The best order of 7 unequal ions in a linear harmonic trap

7 classical particles move on the x axis: 5 of kind A (charge q = 1, trap energy 0.5x² − 0.5x), 1 of kind B (charge q = 3, trap energy 1.5x²) and 1 of kind C (charge q = 4, trap energy 2x²). A pair at distance r adds qq′/r. Find the order in the ground state, and enclose its energy E₀.

Bounds, including the cost of other orders, are rounded outwards (lower ones down, upper ones up), and the closest rival's energy down and its slack up. Percentages come from the printed bounds.

In a fixed order each pair energy is convex in x′ − x, so it lies above its tangent at trial positions, a constant force qq′/r². The particles then decouple. With G the net force on one from the others and the linear term, minimizing kx²/2 − Gx, where k = q, gives E ≥ E_trial − Σ (kx − G)²/(2k) for that whole order. Take BCAAAAA at −1.97, −0.38, 0.7, 1.32, 1.94, 2.6, 3.38. For each later particle, a row gives the distance, the pair energy and the force on that particle.
B₁ | 1.59, 7.54717, 4.747 | 2.67, 1.1236, 0.421 | 3.29, 0.91185, 0.277 | 3.91, 0.76726, 0.196 | 4.57, 0.65646, 0.144 | 5.35, 0.56075, 0.105
C₂ | 1.08, 3.7037, 3.429 | 1.7, 2.35294, 1.384 | 2.32, 1.72414, 0.743 | 2.98, 1.34228, 0.45 | 3.76, 1.06383, 0.283
A₃ | 0.62, 1.6129, 2.601 | 1.24, 0.80645, 0.65 | 1.9, 0.52632, 0.277 | 2.68, 0.37313, 0.139
A₄ | 0.62, 1.6129, 2.601 | 1.28, 0.78125, 0.61 | 2.06, 0.48544, 0.236
A₅ | 0.66, 1.51515, 2.296 | 1.44, 0.69444, 0.482
A₆ | 0.78, 1.28205, 1.644
particle | G | kx | slack
B₁ | −5.89 | −5.91 | 6.7×10⁻⁵
C₂ | −1.542 | −1.52 | 6.1×10⁻⁵
A₃ | 0.683 | 0.7 | 0.00014
A₄ | 1.315 | 1.32 | 1.3×10⁻⁵
A₅ | 1.912 | 1.94 | 0.00039
A₆ | 2.633 | 2.6 | 0.00054
A₇ | 3.389 | 3.38 | 4.1×10⁻⁵
The rows' pair energies sum to 11.56709 + 10.18689 + 3.3188 + 2.87959 + 2.20959 + 1.28205, and the trap adds 13.23035. The minimum for BCAAAAA is therefore in [44.6731, 44.6744].

trial for BCAAAAA | lower | upper | gap/E₀
equal spacing 0.9 from −1.6, matched to the equilibrium | 0.4 | 50 | 111%
equilibrium rounded to 0.1 | 44.44 | 44.70 | 0.58%
equilibrium rounded to 0.01 | 44.6731 | 44.6744 | 0.0029%
equilibrium rounded to 0.001 | 44.674199 | 44.674244 | 0.00010%

The closest rival, CBAAAAA, taken at −1.73, −0.21, 0.74, 1.35, 1.96, 2.62, 3.4, has the unbalanced forces −0.008, 0.025, −0.044, −0.054, 0.052, 0.021, −0.013, so it can't go below its energy less its slack, 45.058 − 0.005 = 45.053. Certifying all 42 orders at their equilibria, in interval arithmetic, took 0.07 s. The table has the lowest 14 and the highest two.
rank | order | spacings | E, at least
1 | BCAAAAA | 1.59, 1.08, 0.62, 0.62, 0.66, 0.78 | 44.674241
2 | CBAAAAA | 1.52, 0.95, 0.61, 0.62, 0.66, 0.78 | 45.058
3 | BACAAAA | 1.07, 1.06, 1.09, 0.65, 0.68, 0.79 | 45.291
4 | CABAAAA | 1.14, 0.92, 0.95, 0.64, 0.67, 0.78 | 45.589
5 | ABCAAAA | 1.15, 1.49, 1.10, 0.65, 0.68, 0.79 | 45.622
6 | ACBAAAA | 1.29, 1.46, 0.97, 0.64, 0.68, 0.79 | 45.79
7 | BAACAAA | 1.03, 0.63, 0.99, 1.14, 0.71, 0.81 | 46.25
8 | CAABAAA | 1.12, 0.61, 0.87, 0.99, 0.70, 0.80 | 46.36
9 | ACABAAA | 1.29, 1.09, 0.91, 1.00, 0.70, 0.80 | 46.45
10 | ABACAAA | 1.14, 0.99, 1.03, 1.14, 0.71, 0.81 | 46.45
11 | AACBAAA | 0.79, 1.11, 1.43, 1.02, 0.71, 0.81 | 46.98
12 | AABCAAA | 0.78, 0.98, 1.43, 1.15, 0.72, 0.81 | 46.99
13 | CAAABAA | 1.10, 0.60, 0.57, 0.85, 1.07, 0.83 | 47.35
14 | ACAABAA | 1.28, 1.07, 0.60, 0.87, 1.08, 0.83 | 47.39
41 | AAAAACB | 0.74, 0.63, 0.58, 0.56, 0.93, 1.50 | 53.15
42 | AAAAABC | 0.74, 0.62, 0.57, 0.56, 0.82, 1.43 | 53.66
The first equilibrium's energy is at most 44.674242. So 44.674241 ≤ E₀ ≤ 44.674242, and the ground state is BCAAAAA. Any other order costs at least 0.38 more, about 0.85% of E₀.